Using the spin of an open shell in a 2-RDM bound: 7 electrons in 6 orbitals of the radical [NH]C1=CC1

The radical C₃H₄N (SMILES [NH]C1=CC1, with its heavy atoms numbered from the left). Bond lengths in Å: N–C2 1.25; N–H5 1.01. We keep 7 electrons in 6 localized ROHF/6-31G* orbitals of the doublet, and freeze the other 22. Filled in the mean field: 1 = σ(N–H5), 2 = sp(N), 3 = π(N–C2). Half filled: 4 = p(C3). Empty: 5 = π*(N–C2), 6 = σ*(N–H5).

H = Σ h_pq E_pq + ½ Σ (pq|rs)(E_pq E_rs − δ_qr E_ps), where E_pq = a_p†a_q + b_p†b_q, and a and b annihilate up and down electrons. Our bounds are for this finite model, defined by these rounded integrals, with h_pq = h_qp, (pq|rs) = (qp|rs) = (rs|pq) and all others zero. Repulsion integrals under 10 were replaced by their mean field. All energies are in millihartree.
h11 = −3631, h22 = −3395, h33 = −2985, h44 = −1804, h55 = −2447, h66 = −2539, h12 = −186, h13 = 4, h14 = 8, h15 = 10, h16 = −511, h23 = −1, h24 = −35, h25 = −16, h26 = −62, h34 = 325, h35 = −403, h45 = 409, h56 = −17
(11|11) = 763, (11|22) = 514, (11|33) = 440, (11|44) = 217, (11|55) = 404, (11|66) = 679, (22|22) = 731, (22|33) = 470, (22|44) = 236, (22|55) = 438, (22|66) = 492, (33|33) = 495, (33|44) = 284, (33|55) = 482, (33|66) = 408, (44|44) = 471, (44|55) = 330, (44|66) = 207, (55|55) = 516, (55|66) = 377, (66|66) = 665
(12|12) = 32, (13|13) = 24, (15|15) = 20, (16|16) = 170, (23|23) = 33, (25|25) = 33, (26|26) = 32, (34|34) = 40, (35|35) = 128, (36|36) = 13, (45|45) = 52, (56|56) = 13
(11|12) = 27, (11|14) = −11, (11|15) = −10, (11|16) = 52, (11|24) = 13, (11|26) = 39, (11|34) = −85, (11|35) = 112, (11|45) = −82, (22|12) = 32, (22|16) = 138, (22|24) = 21, (22|25) = 16, (22|34) = −89, (22|35) = 125, (22|45) = −88, (33|16) = 96, (33|34) = −53, (33|35) = 20, (33|45) = −66, (44|16) = 31, (44|24) = −13, (44|34) = 51, (44|35) = −21, (44|45) = 69, (55|16) = 90, (55|34) = −25, (55|35) = −26, (55|45) = −48, (66|12) = 18, (66|16) = 12, (66|24) = 12, (66|26) = 32, (66|34) = −77, (66|35) = 103, (66|45) = −74
(12|16) = 15, (12|26) = 25, (12|35) = 19, (13|14) = −11, (13|15) = 20, (13|23) = 11, (13|25) = 14, (13|36) = 14, (13|56) = 15, (15|23) = 13, (15|25) = 14, (15|36) = 13, (15|56) = 14, (16|34) = −27, (16|35) = 45, (16|45) = −26, (23|24) = −14, (23|25) = 30, (24|25) = −13, (25|56) = 10, (26|35) = 11, (34|35) = −48, (34|45) = 36, (35|45) = −23, (36|56) = 12

How cheaply can we narrow the window on the energy E of the lowest doublet, and how much comes from its spin alone? The variational 2-RDM (two-electron reduced density matrix) lower bound, or bootstrap, is a semidefinite program. Its unknowns are the one- and two-body moments (expectation values), and it minimizes ⟨H⟩ under conditions that the true state meets. The moments that it finds, the minimizer, need not be those of any state. They can be taken real, and averaged over spin rotations. For an open shell, averaging over rotations makes the program smaller but the bound weaker. We start with the sum rules ⟨N⟩ = 7, ⟨E_pq N⟩ = 7⟨E_pq⟩ and ⟨S²⟩ = ¾, and with ⟨O†O⟩ ≥ 0 for every O that removes two electrons (the P condition), adds two (Q) or moves one (G). Our plan from the start is to take the state with Sz = S in place of the average over rotations. In the first step we compare that with some cheap conditions, and then we set a target for the gap. At each later step we try further conditions, going on to larger ones, up to a limit, if none gains much. We shortlist them by their results, and from that list keep the cheapest that meets the target, or else the cheapest that gains at least half as much as the best.

For orbital 1, say, α1 = a1†a1, β1 = b1†b1, α1′ = 1 − α1, n1 = E11, m1 = 2 − n1, S1 is its spin, and z1, s1 and d1 project on zero, single and double occupation. A configuration lists the number of electrons in each orbital. The upper bound comes from a trial state, here the lowest doublet eigenvector, at −12935.176. Its main configurations, with their weights rounded down, are 222100 94.3%, 220120 2.0%, 221110 1.5%, 022102 0.74%, 220210 0.46%, 221200 0.40%. Numbers are computed in floating point unless they are called proved. Proved bounds are rounded outwards. Unproved energies and gains can be off by 1 in their last digit, as we round them so that they add up. Working uses the printed numbers, an expectation value given without working uses the unrounded moments, and a 0 may be a small number rounded.

Step 1. P, Q and G give −12941.316, which leaves a gap of 6.140. We show a few of the moments, rounded, in units of 10⁻⁴. We mostly pick ones that differ a lot from the trial state's, or that a test below depends on.
moment | meaning | trial state | minimizer
n5n6 | electrons in π*(N–C2) times electrons in σ*(N–H5) | 35 | 243
S1·S4 | spin correlation of σ(N–H5) and p(C3) | 0 | 46
S3·S6 | spin correlation of π(N–C2) and σ*(N–H5) | 4 | 16
S4·S5 | spin correlation of p(C3) and π*(N–C2) | −103 | −172
S4·S6 | spin correlation of p(C3) and σ*(N–H5) | 0 | 44
E53² | a pair from π(N–C2) to π*(N–C2) | −2777 | −2963
E61² | a pair from σ(N–H5) to σ*(N–H5) | −1769 | −1908
Against the trial state, the minimizer changes the terms of H that move no electrons by +8.73. Among the others, it saves most on moving a pair from π(N–C2) to π*(N–C2) (−2.39), then a pair from σ(N–H5) to σ*(N–H5) (−2.37), then an electron from p(C3) to π*(N–C2) (−2.03).

In this step we search separately for inequalities that involve the total spin, and reserve up to two numbered tests for them, even if other kinds of test promise more. To find the other numbered tests, we scan thousands of simple inequalities and equations at the minimizer, and pick a few that it breaks, favouring short ones with a large estimated gain.

(1) Let T = S4 + S5, the spin of p(C3) and π*(N–C2), and R = S − T. They must couple to spin ½, so T·S = ½(S² + T² − R²) is 0 if T² = 0, and otherwise has these ranges: T² = ¾, −¼ to ¾; T² = 2, −½ to 1. So T² − T·S ≥ 0.
⟨T·R⟩ = ⟨S1·S4 + S2·S4 + S3·S4 + S4·S6 + S1·S5 + S2·S5 + S3·S5 + S5·S6⟩ = 46 + 2 + (−12) + 44 + 18 + 0 + 22 + (−12) = 108
With T·S = T² + T·R, ⟨T² − T·S⟩ = ⟨−T·R⟩ = −108, which is impossible. The trial state gives 31. Mixing in 108/139 ≈ 78% of the trial state would repair it, so alone it can close at most that much of the gap.

(2) While σ*(N–H5) holds one electron, the other orbitals have spin 0 or 1, to make ½ in all. Then S6·S = ½(S² + S6² − (S − S6)²) is ¾ or −¼. So S6·S ≤ ¾ s6.
⟨S6·S⟩ = ⟨¾ s6 + S1·S6 + S2·S6 + S3·S6 + S4·S6 + S5·S6⟩ = ¾(18) + (−14) + (−1) + 16 + 44 + (−12) = 46.5
⟨¾ s6 − S6·S⟩ = ¾(18) − 46.5 = −33, which is impossible. The trial state gives 19.2. So alone it can close at most 33/52.2 ≈ 63% of the gap.

(3) X = β1′ + β4 + α6 − α1′ − β6 takes integer values, so X(X − 1) ≥ 0.
⟨½X(X − 1)⟩ = ⟨α1′ + β6 − α1′β1′ − α1′β4 + β1′β4 − α1′α6 + β1′α6 + α1′β6 − β1′β6 + β4α6 − β4β6 − α6β6⟩ = 113 + 115 − 100 − 75 + 44 − 112 + 102 + 102 − 112 + 45 − 75 − 106 = −59, which is impossible. The trial state gives 10.9. So alone it can close at most 59/69.9 ≈ 84% of the gap.

Erdahl's T1 condition is ⟨O†O + OO†⟩ ≥ 0 for any sum O of products of three annihilators. The three-body terms cancel. T2 is like T1, but for products of a creator followed by two annihilators. Three sets in braces give the orbitals for each of O's three factors. Doublet or quartet limits O to that spin. We can ask that a few orbitals have a positive reduced density matrix, with only the electron numbers and spins that the other orbitals can complete. Its higher moments are new unknowns, shared with any other condition on those orbitals.
A condition's cost is its number of Lagrange multipliers: one for an equation or inequality, and r(r + 1)/2 for each spin block with r rows, which makes 2034 for P, Q and G. Its least eigenvalue is that of its matrix at the current minimizer, in the moments' units, with a row for each distinct product of operators. Its gain is the rise in the bound when we add it and solve again. A density matrix has a row for each allowed state. Higher moments are chosen to make the least eigenvalue as large as possible, even where kept conditions share them.
Instead of averaging over rotations, we can take the member |ψ⟩ of the multiplet with Sz = S. Its up and down moments are then separate unknowns, the sum rules say that N↑ − 4, N↓ − 3 and S₊ = Σ a_p†b_p annihilate it, and each block has one change in Sz instead of one spin.
To search for good orbitals for a type of condition, we estimate the gains of many choices, solve with up to three of the most promising, and list the best. Other candidates may just take the orbitals of a numbered test. In all we solve with 12 conditions, and list 8.
condition | cost | least eigenvalue | gain
(2) alone | 1 | – | 0.070
(3) alone | 1 | – | 0.305
(1) alone | 1 | – | 0.477
(3) for every choice of orbitals | 60 | – | 0.310
doublet T1 on {1,3,5}{3,4,6}{4,5,6} | 528 | −80 | 2.186
density matrix of {1,3,4,5} | 846 | −2.5 | 2.455
T2 on {1,3,4,5}†{1,4}{3,5,6} | 1476 | −91 | 1.766
P, Q and G for Sz = S | 5772 | – | 3.161
Taking Sz = S gains most in this table, but we put a low cap on the others' cost. Adding all of T1 instead would gain 4.453 at a cost of 2695. As planned, we take Sz = S from now on, and the gap falls to 2.979. We set a target of 0.3.

Step 2. The unit is now 10⁻⁵.
moment | meaning | trial state | minimizer
d6 | σ*(N–H5) doubly occupied | 841 | 975
n5n6 | electrons in π*(N–C2) times electrons in σ*(N–H5) | 353 | 1492
α4 − β4 | spin density of p(C3) | 96920 | 96659
α5 − β5 | spin density of π*(N–C2) | 1191 | 1307
E61² | a pair from σ(N–H5) to σ*(N–H5) | −17688 | −18424

The negative eigenvalues of the whole T1 matrix, over spin orbitals, add up to −4931 in those units, with most weight on products of the orbitals 136 (11%), 156 (10%), 126 (6%) and 345 (6%). Those of T2 add up to −27954, led by 5†16 (4%), 6†16 (4%), 1†16 (3%) and 3†16 (3%).

(4) This tests the amplitude for moving two electrons from σ(N–H5) and π*(N–C2) to π(N–C2) and σ*(N–H5) with the T2 operators u = a6†b1b6 and v = a5†b3b6, writing (u,v) for ⟨u†v + vu†⟩.
(u,u) = ⟨β1α6′β6 + β1′α6β6′⟩ = ⟨β6 + β1′α6 − β1′β6 − α6β6⟩ = 1048 + 947 − 1023 − 975 = −3, which is already impossible
(v,v) = ⟨β3α5′β6 + β3′α5β6′⟩ = ⟨β6 + β3′α5 − β3′β6 − α5β6⟩ = 1048 + 3688 − 284 − 470 = 3982
(u,v) = ⟨−a6†b3†b1a5⟩ = 620
For O = 8u − v, (O,O) = 64(−3) + 3982 − 16(620) = −6130, which is impossible. The trial state gives 1488. So alone it can close at most 6130/7618 ≈ 80% of the gap.

(5) In a doublet, the spins of p(C3) and π*(N–C2) are correlated equally along every axis, since S4·S5 − 3 S4z S5z has spin 2, which can't couple ½ to ½.
⟨S4·S5 − 3 S4z S5z⟩ = ⟨−½ α4α5 + ½ β4α5 + ½ α4β5 − a4†b5†b4a5 − ½ β4β5⟩ = −½(2930) + ½(1613) + ½(2753) − 761 − ½(84) = −85, which is impossible.

T2′ extends T2 by letting each of its two squares add its own single annihilators, on any of the same orbitals, to O. Braces limit O to some orbitals. Spin-resolved P, Q and G count only the part of O|ψ⟩ whose spin equals its Sz = M ≥ 0. With O′ = [S₊, O] and O″ = [S₊, O′], its squared norm is ⟨O†O⟩ − ⟨O′†O′⟩/(2M + 2) + ⟨O″†O″⟩/(2(2M + 2)(2M + 3)). The quadrupole sum rules say that all two-body operators of spin 2 have zero expectation in a doublet.
We solve with 14 conditions, and list 10.
condition | cost | least eigenvalue | gain
(4) alone | 1 | – | 0.152
(4) with any coefficients | 3 | −97 | 0.152
T2 on {1,5} | 116 | −57 | 0.005
quadrupole sum rules | 120 | – | 0.162
T2′ on {3,5}†{1,6}{1,6} | 348 | −202 | 0.791
spin-resolved Q | 786 | −98 | 0.035
spin-resolved P | 786 | −29 | 0.018
T2 on {1,6}†{1,6}{3,4,5} | 1488 | −292 | 1.065
T1 on {1,6}{2,5,6}{1,2,3,5} | 1572 | −204 | 1.244
spin-resolved G | 3294 | −162 | 0.224
We keep T2′ on {3,5}†{1,6}{1,6}, and the gap falls to 2.188.

Step 3. The unit is now 10⁻⁴.
moment | meaning | trial state | minimizer
m1n5 | holes in σ(N–H5) times electrons in π*(N–C2) | 36 | 121
n5n6 | electrons in π*(N–C2) times electrons in σ*(N–H5) | 35 | 143
α2 − β2 | spin density of sp(N) | 0 | 12
α4 − β4 | spin density of p(C3) | 9692 | 9669
E62² | a pair from sp(N) to σ*(N–H5) | −344 | −605

The negative eigenvalues of T1 add up to −402, led by 136 (9%), 345 (7%), 156 (7%) and 126 (6%). Those of T2 add up to −2285, led by 5†16 (4%), 6†16 (3%), 1†16 (3%) and 3†16 (3%).

(6) This tests the amplitude for moving two electrons from π(N–C2) and π*(N–C2) to σ(N–H5) and σ*(N–H5) with the T2′ operators u = a5†a1b6, v = α1′b3, w = β6b3 and x = a4†a1b1.
(u,u) = ⟨α1α5′β6 + α1′α5β6′⟩ = ⟨β6 + α1′α5 − α1′β6 − α5β6⟩ = 104 + 35 − 88 − 46 = 5
(v,v) = ⟨α1′β3 + α1′β3′⟩ = ⟨α1′⟩ = 98
(w,w) = ⟨β3β6 + β3′β6⟩ = ⟨β6⟩ = 104
(x,x) = ⟨α1β1α4′ + α1′β1′α4⟩ = ⟨1 − α1′ − β1′ − α4 + α1′β1′ + α1′α4 + β1′α4⟩ = 10000 − 98 − 100 − 9881 + 85 + 81 + 80 = 167
(u,v) = ⟨a1†b6†b3a5⟩ = −10
(u,w) = ⟨−a1†b6†b3a5⟩ = 10
(u,x) = ⟨−a4†b6†b1a5⟩ = 39
(v,w) = ⟨α1′β6⟩ = 88
(v,x) = ⟨a4†b3†b1a1⟩ = 1
(w,x) = 0
For O = 5u + 2v − 2w − x, (O,O) = 25(5) + 4(98) + 4(104) + 167 + 20(−10) − 20(10) − 10(39) − 8(88) − 4(1) + 4(0) = −398, which is impossible. The trial state gives 240. So alone it can close at most 398/638 ≈ 62% of the gap.

(7) In a doublet, the spins of sp(N) and π(N–C2) are correlated equally along every axis, since S2·S3 − 3 S2z S3z has spin 2, which can't couple ½ to ½.
⟨S2·S3 − 3 S2z S3z⟩ = ⟨−½ α2′α3′ + ½ β2′α3′ + ½ α2′β3′ − a2†b3†b2a3 − ½ β2′β3′⟩ = −½(6) + ½(4) + ½(2) − (−1) − ½(13) = −5.5, which is impossible.

We solve with 20 conditions, and list 12. From a long list like this one we also drop some at random, but never the best of all.
condition | cost | least eigenvalue | gain
(6) alone | 1 | – | 0.024
(6) with any coefficients | 10 | −11 | 0.025
T1 on {1,2,6} | 92 | −8.0 | 0.162
quadrupole sum rules | 120 | – | 0.101
spin-resolved Q | 786 | −9.6 | 0.032
spin-resolved P | 786 | −2.1 | 0.013
T2′ on {1,6}†{1,6}{3,5} | 1128 | −7.2 | 0.136
T2 on {1,2,6} | 1422 | −8.4 | 0.126
T1 on {1,2,3,5,6} | 2660 | −16 | 0.701
spin-resolved G | 3294 | −15 | 0.127
T1 on {5,6}{1,4,5,6}{1,2,3,4,6} | 3402 | −15 | 0.363
T2 on {1,6}†{1,4,6}{3,4,5,6} | 3764 | −12 | 0.345
We keep T1 on {1,2,3,5,6}, and the gap falls to 1.487.

Step 4.
moment | meaning | trial state | minimizer
z1 | σ(N–H5) empty | 80 | 83
n5n6 | electrons in π*(N–C2) times electrons in σ*(N–H5) | 35 | 111
α2 − β2 | spin density of sp(N) | 0 | 10
α4 − β4 | spin density of p(C3) | 9692 | 9672
E51E63 | electrons from σ(N–H5) to π*(N–C2) and from π(N–C2) to σ*(N–H5) | −109 | −233
Against the trial state, the minimizer changes the terms of H that move no electrons by +2.60. Among the others, it saves most on moving two electrons from σ(N–H5) and π(N–C2) to π*(N–C2) and σ*(N–H5) (−0.58), then a pair from sp(N) to σ*(N–H5) (−0.50), then a pair from σ(N–H5) to σ*(N–H5) (−0.35).

The negative eigenvalues of T1 add up to −240, led by 146 (9%), 345 (7%), 156 (6%) and 446 (6%). Those of T2 add up to −1511, led by 6†16 (3%), 3†16 (3%), 5†16 (3%) and 1†16 (3%).

(8) This tests the amplitude for moving two electrons from σ(N–H5) and π*(N–C2) to p(C3) and σ*(N–H5) with the T2 operators u = a1†b1a5, v = b3†b1b6, w = a1†a4b6 and x = a1†b3a6.
(u,u) = ⟨α1′β1α5 + α1β1′α5′⟩ = ⟨β1′ − α1′β1′ + α1′α5 − β1′α5⟩ = 98 − 83 + 23 − 31 = 7
(v,v) = ⟨β1β3′β6 + β1′β3β6′⟩ = ⟨β1′ − β1′β3′ − β1′β6 + β3′β6⟩ = 98 − 23 − 94 + 26 = 7
(w,w) = ⟨α1′α4β6 + α1α4′β6′⟩ = ⟨1 − α1′ − α4 − β6 + α1′α4 + α1′β6 + α4β6⟩ = 10000 − 96 − 9880 − 104 + 86 + 85 + 85 = 176
(x,x) = ⟨α1′β3α6 + α1β3′α6′⟩ = ⟨β3′ − α1′β3′ + α1′α6 − β3′α6⟩ = 465 − 31 + 96 − 37 = 493
(u,v) = ⟨a1†b6†b3a5⟩ = −1
(u,w) = ⟨−a4†b6†b1a5⟩ = 37
(u,x) = ⟨a6†b3†b1a5⟩ = −47
(v,w) = ⟨a4†b3†b1a1⟩ = 16
(v,x) = 0
(w,x) = ⟨−a4†b6†b3a6⟩ = −2
For O = 9u + 3v − 2w + x, (O,O) = 81(7) + 9(7) + 4(176) + 493 + 54(−1) − 36(37) + 18(−47) − 12(16) + 6(0) − 4(−2) = −589, which is impossible. The trial state gives 520.

We solve with 16 conditions, and list 12.
condition | cost | least eigenvalue | gain
(8) with any coefficients | 10 | −6.3 | 0.027
quadrupole sum rules | 120 | – | 0.051
density matrix of {3,4,5} | 218 | – | 0.049
spin-resolved P | 786 | −2.0 | 0.003
spin-resolved Q | 786 | −4.2 | 0.024
T1 on {4,5,6}{1,3,4,6}{1,3,5,6} | 2462 | −15 | 0.235
T2 on {1,3,5}†{4,5}{1,3,4,5} | 2892 | −6.2 | 0.034
spin-resolved G | 3294 | −13 | 0.099
T2′ on {1,3,4,5,6}†{3,4}{4,5} | 3900 | −7.2 | 0.060
T2′ on {1,6}†{1,3,4,5,6}{1,3,4,5,6} | 6900 | −13 | 0.354
all of T1 | 8610 | −17 | 0.772
T2 on {1,3,5,6}†{1,4}{1,3,4,5,6} | 9368 | −13 | 0.249
We keep all of T1, and the gap falls to 0.715.

Step 5. The unit is now 10⁻⁵.
moment | meaning | trial state | minimizer
d6 | σ*(N–H5) doubly occupied | 841 | 905
n5n6 | electrons in π*(N–C2) times electrons in σ*(N–H5) | 353 | 740
α2 − β2 | spin density of sp(N) | 1 | 77
α4 − β4 | spin density of p(C3) | 96920 | 96787
E51E63 | electrons from σ(N–H5) to π*(N–C2) and from π(N–C2) to σ*(N–H5) | −1090 | −1519

The negative eigenvalues of T2 add up to −4370, led by 6†16 (5%), 1†16 (5%), 1†26 (4%) and 6†36 (4%).

(9) This tests the amplitude for moving two electrons from σ(N–H5) and π*(N–C2) to π(N–C2) and σ*(N–H5) with the T2 operators u = b6†a1a6, v = b1†a1a6, w = b5†a3a6 and x = b5†a5a6.
(u,u) = ⟨α1α6β6′ + α1′α6′β6⟩ = ⟨α6 − α1′α6 + α1′β6 − α6β6⟩ = 44
(v,v) = ⟨α1β1′α6 + α1′β1α6′⟩ = ⟨α1′ − α1′β1′ − α1′α6 + β1′α6⟩ = 51
(w,w) = ⟨α3β5′α6 + α3′β5α6′⟩ = ⟨α6 + α3′β5 − α3′α6 − β5α6⟩ = 2803
(x,x) = ⟨α5β5′α6 + α5′β5α6′⟩ = ⟨β5 − α5β5 + α5α6 − β5α6⟩ = 533
(u,v) = ⟨b6†b1α1′ − b6†b1α6⟩ = −8
(u,w) = ⟨−a3†b6†b5a1⟩ = 369
(u,x) = ⟨−a5†b6†b5a1⟩ = −84
(v,w) = ⟨−a1†b5†b1a3⟩ = 2
(v,x) = ⟨−a1†b5†b1a5⟩ = 36
(w,x) = ⟨−a5†a3β5 + a5†a3α6⟩ = −957
For O = 5u + v − w − x, (O,O) = 25(44) + 51 + 2803 + 533 + 10(−8) − 10(369) − 10(−84) − 2(2) − 2(36) + 2(−957) = −433, which is impossible. The trial state gives 452.

We solve with 11 conditions, and list 10.
condition | cost | least eigenvalue | gain
(9) with any coefficients | 10 | −16 | 0.009
quadrupole sum rules | 120 | – | 0.033
spin-resolved P | 786 | −4.1 | 0.003
spin-resolved Q | 786 | −12 | 0.007
T2′ on {1,2,6} | 1896 | −36 | 0.039
spin-resolved G | 3294 | −40 | 0.020
T2′ on {1,6}†{1,3,4,5,6}{1,3,4,5,6} | 6900 | −38 | 0.096
T2 on {1,2,6}†{1,2,6}{3,4,5} | 7398 | −58 | 0.210
T2 on {1,3,5,6} | 8432 | −44 | 0.103
T2′ on {1,2,3,6}†{1,2,3,5,6}{1,2,3,5,6} | 24290 | −101 | 0.290
We keep T2 on {1,2,6}†{1,2,6}{3,4,5}, and the gap falls to 0.505.

Step 6.
moment | meaning | trial state | minimizer
m1m2 | holes in σ(N–H5) times holes in sp(N) | 25 | 184
n5n6 | electrons in π*(N–C2) times electrons in σ*(N–H5) | 353 | 624
α2 − β2 | spin density of sp(N) | 1 | 58
α4 − β4 | spin density of p(C3) | 96920 | 96780
E61E53 | electrons from σ(N–H5) to σ*(N–H5) and from π(N–C2) to π*(N–C2) | −6461 | −6725

The negative eigenvalues of T2 add up to −2478, led by 5†35 (5%), 1†26 (5%), 3†35 (5%) and 1†16 (4%).

(10) In a doublet, the spins of π(N–C2) and π*(N–C2) are correlated equally along every axis, since 3 S3z S5z − S3·S5 has spin 2, which can't couple ½ to ½.
⟨3 S3z S5z − S3·S5⟩ = ⟨−½ α3′α5 + ½ β3′α5 + ½ α3′β5 + a3†b5†b3a5 − ½ β3′β5⟩ = −½(2696) + ½(3620) + ½(2070) + (−184) − ½(2637) = −5.5, which is impossible.

We solve with 11 conditions, and list 10.
condition | cost | least eigenvalue | gain
quadrupole sum rules | 120 | – | 0.021
spin-resolved P | 786 | −3.8 | 0.002
spin-resolved Q | 786 | −8.5 | 0.006
T2 on {1,2,6} | 1422 | −10 | 0.003
spin-resolved G | 3294 | −26 | 0.017
T2′ on {1,2,3,6}†{1,2,3,5,6}{1,2,3,5,6} | 24290 | −62 | 0.098
T2 on {1,2,3,5,6}†{1,5,6}{1,2,3,5,6} | 24720 | −25 | 0.053
T2 on {1,3,4,5,6} | 33350 | −48 | 0.110
T2′ on {1,2,3,5,6} | 36960 | −75 | 0.154
T2 on {1,2,3,5,6}†{1,3,5,6}{1,2,3,4,5,6} | 58100 | −51 | 0.240
We keep T2 on {1,2,3,5,6}†{1,3,5,6}{1,2,3,4,5,6}, and the gap falls to 0.265.

That meets the target. All three spin-resolved conditions and the quadrupole sum rules, in place of our additions, would leave 2.597. Leaving out each addition in turn would lose 0.000, 0.000, 0.174, 0.000 and 0.240. So T2 on {1,2,6}†{1,2,6}{3,4,5}, the costliest that the target can spare, could now be dropped, which would save 7398 and leave a gap of 0.265. For comparison, P, Q and G for Sz = S would leave 0.715 with all of T1 at a cost of 8610, or 0.037 with all of T2′ at a cost of 109632.

For the conditions that we kept, the Lagrange multipliers write H as a constant plus terms with nonnegative expectation values (a sum-of-squares certificate, too long to print). Rounding them and the trial state, checking in exact arithmetic and rounding the result outwards proves −12935.442 ≤ E ≤ −12935.176.
Evaluating the certificate in the trial state shows where the remaining gap is, rounded so as to add up: 0.012 in P, 0.016 in Q, 0.094 in G, 0.052 in all of T1 and 0.091 in T2 on {1,2,3,5,6}†{1,3,5,6}{1,2,3,4,5,6}. The other conditions have under 0.001 each.